A one-dimensional mixture of three Bose gases with contact repulsion

Spinless particles fill an infinite line, with ħ = 1, total density 1 and pair potentials λc δ(x − x′). We bound the ground-state energy per particle, E, at λ = 0.05, 0.1, 0.5 and 10.

Species | Density | Mass | c with A | c with B | c with C
A (boson) | 0.7 | 1 | 4 | 1 | 5
B (boson) | 0.1 | 1 | 1 | 4 | 3
C (boson) | 0.2 | 1 | 5 | 3 | 3

Bounds on E and e(γ) are rounded outwards (lower ones down, upper ones up). Gaps come from the printed numbers.

A Lieb–Liniger gas of density n, inverse mass μ and coupling g has the energy density μn³e(γ)/2, with γ = g/(μn). Here e rises from γ at weak coupling to π²/3, and is enclosed from its integral equation, at the unrounded γ. The lowest state of any symmetry is bosonic, so this is a lower bound for any set of species that share μ and g. Split H into such pieces, where the μ's of those that hold a species add to at most its 1/mass, and the g's of those that hold a pair to at most its λc. The pieces' energies add to a lower bound.

λ | Piece | n | μ | g | γ | e(γ) ≥ | Energy
0.05 | ABC | 1 | 0.28 | 0.05 | 0.179 | 0.14860 | 0.020804
0.05 | AC | 0.9 | 0.53 | 0.1 | 0.210 | 0.17174 | 0.033178
0.05 | A | 0.7 | 0.19 | 0.05 | 0.376 | 0.28719 | 0.009358
0.05 | B | 0.1 | 0.72 | 0.15 | 2.08 | 1.0788 | 0.000388
So E ≥ 0.06372. Unused coupling: AC 0.1, BC 0.1.
0.1 | ABC | 1 | 0.29 | 0.1 | 0.345 | 0.2665 | 0.03864
0.1 | AC | 0.9 | 0.52 | 0.2 | 0.427 | 0.3205 | 0.06075
0.1 | A | 0.7 | 0.19 | 0.1 | 0.752 | 0.5112 | 0.01666
0.1 | B | 0.1 | 0.71 | 0.3 | 4.23 | 1.629 | 0.00058
So E ≥ 0.1166. Unused coupling: AC 0.2, BC 0.2.
0.5 | ABC | 1 | 0.3 | 0.5 | 1.67 | 0.9283 | 0.1392
0.5 | AC | 0.9 | 0.53 | 1 | 2.10 | 1.083 | 0.2092
0.5 | A | 0.7 | 0.17 | 0.5 | 4.20 | 1.624 | 0.0473
0.5 | B | 0.1 | 0.7 | 1.5 | 21.4 | 2.756 | 0.0010
So E ≥ 0.396. Unused coupling: AC 1, BC 1.
10 | ABC | 1 | 0.59 | 10 | 16.9 | 2.639 | 0.7785
10 | AC | 0.9 | 0.408 | 20 | 54.5 | 3.061 | 0.4552
10 | A | 0.7 | 0.002 | 10 | 7140 | 3.288 | 0.0011
10 | B | 0.1 | 0.41 | 30 | 732 | 3.271 | 0.0007
So E ≥ 1.235. Unused coupling: AC 20, BC 20.

From above, a group of species shares one Lieb–Liniger wavefunction, with μ averaged over its particles and g over its pairs. Groups that overlap are independent, and add the mean field λc n n′ for each two of their species. Separate domains divide the line; n is then the density inside one, and its energy is weighted by its share.

λ | Group | Domain (share) | n | μ | g | γ | e(γ) ≤ | Energy
0.05 | A | 1 (0.81) | 70/81 | 1 | 0.2 | 0.231 | 0.187645 | 0.0490491
0.05 | B | 1 (0.81) | 10/81 | 1 | 0.2 | 1.62 | 0.910282 | 0.0006937
0.05 | C | 2 (0.19) | 20/19 | 1 | 0.15 | 0.143 | 0.120991 | 0.0134062
Mean field adds 0.0043210, so E ≤ 0.06747.
0.1 | A | 1 (0.81) | 70/81 | 1 | 0.4 | 0.463 | 0.3430 | 0.08966
0.1 | B | 1 (0.81) | 10/81 | 1 | 0.4 | 3.24 | 1.414 | 0.00108
0.1 | C | 2 (0.19) | 20/19 | 1 | 0.3 | 0.285 | 0.2257 | 0.02501
Mean field adds 0.00864, so E ≤ 0.1244.
0.5 | A | 1 (0.8) | 0.875 | 1 | 2 | 2.29 | 1.1456 | 0.3070
0.5 | B | 1 (0.8) | 0.125 | 1 | 2 | 16.0 | 2.6086 | 0.0020
0.5 | C | 2 (0.2) | 1 | 1 | 1.5 | 1.50 | 0.86236 | 0.0862
Mean field adds 0.0438, so E ≤ 0.439.
10 | AB | 1 (0.8) | 1 | 1 | 535/16 | 33.4 | 2.931 | 1.1724
10 | C | 2 (0.2) | 1 | 1 | 30 | 30.0 | 2.894 | 0.2894
So E ≤ 1.462.

Method | λ = 0.05 | λ = 0.1 | λ = 0.5 | λ = 10
E ≥, pieces of one species (0.1 s per λ) | 0.04135 | 0.0743 | 0.235 | 0.541
E ≥, pieces of up to two species (0.05 s) | 0.06274 | 0.1146 | 0.386 | 1.069
E ≥, pieces of up to three species (0.06 s) | 0.06372 | 0.1166 | 0.396 | 1.235
E ≤, all independent | 0.08286 | 0.1574 | 0.651 | 8.842
E ≤, one group | 0.07822 | 0.1443 | 0.506 | 1.485
E ≤, all apart | 0.07831 | 0.1444 | 0.506 | 1.484
E ≤, best grouping | 0.06747 | 0.1244 | 0.439 | 1.462
best gap/upper bound | 5.6% | 6.3% | 9.8% | 16%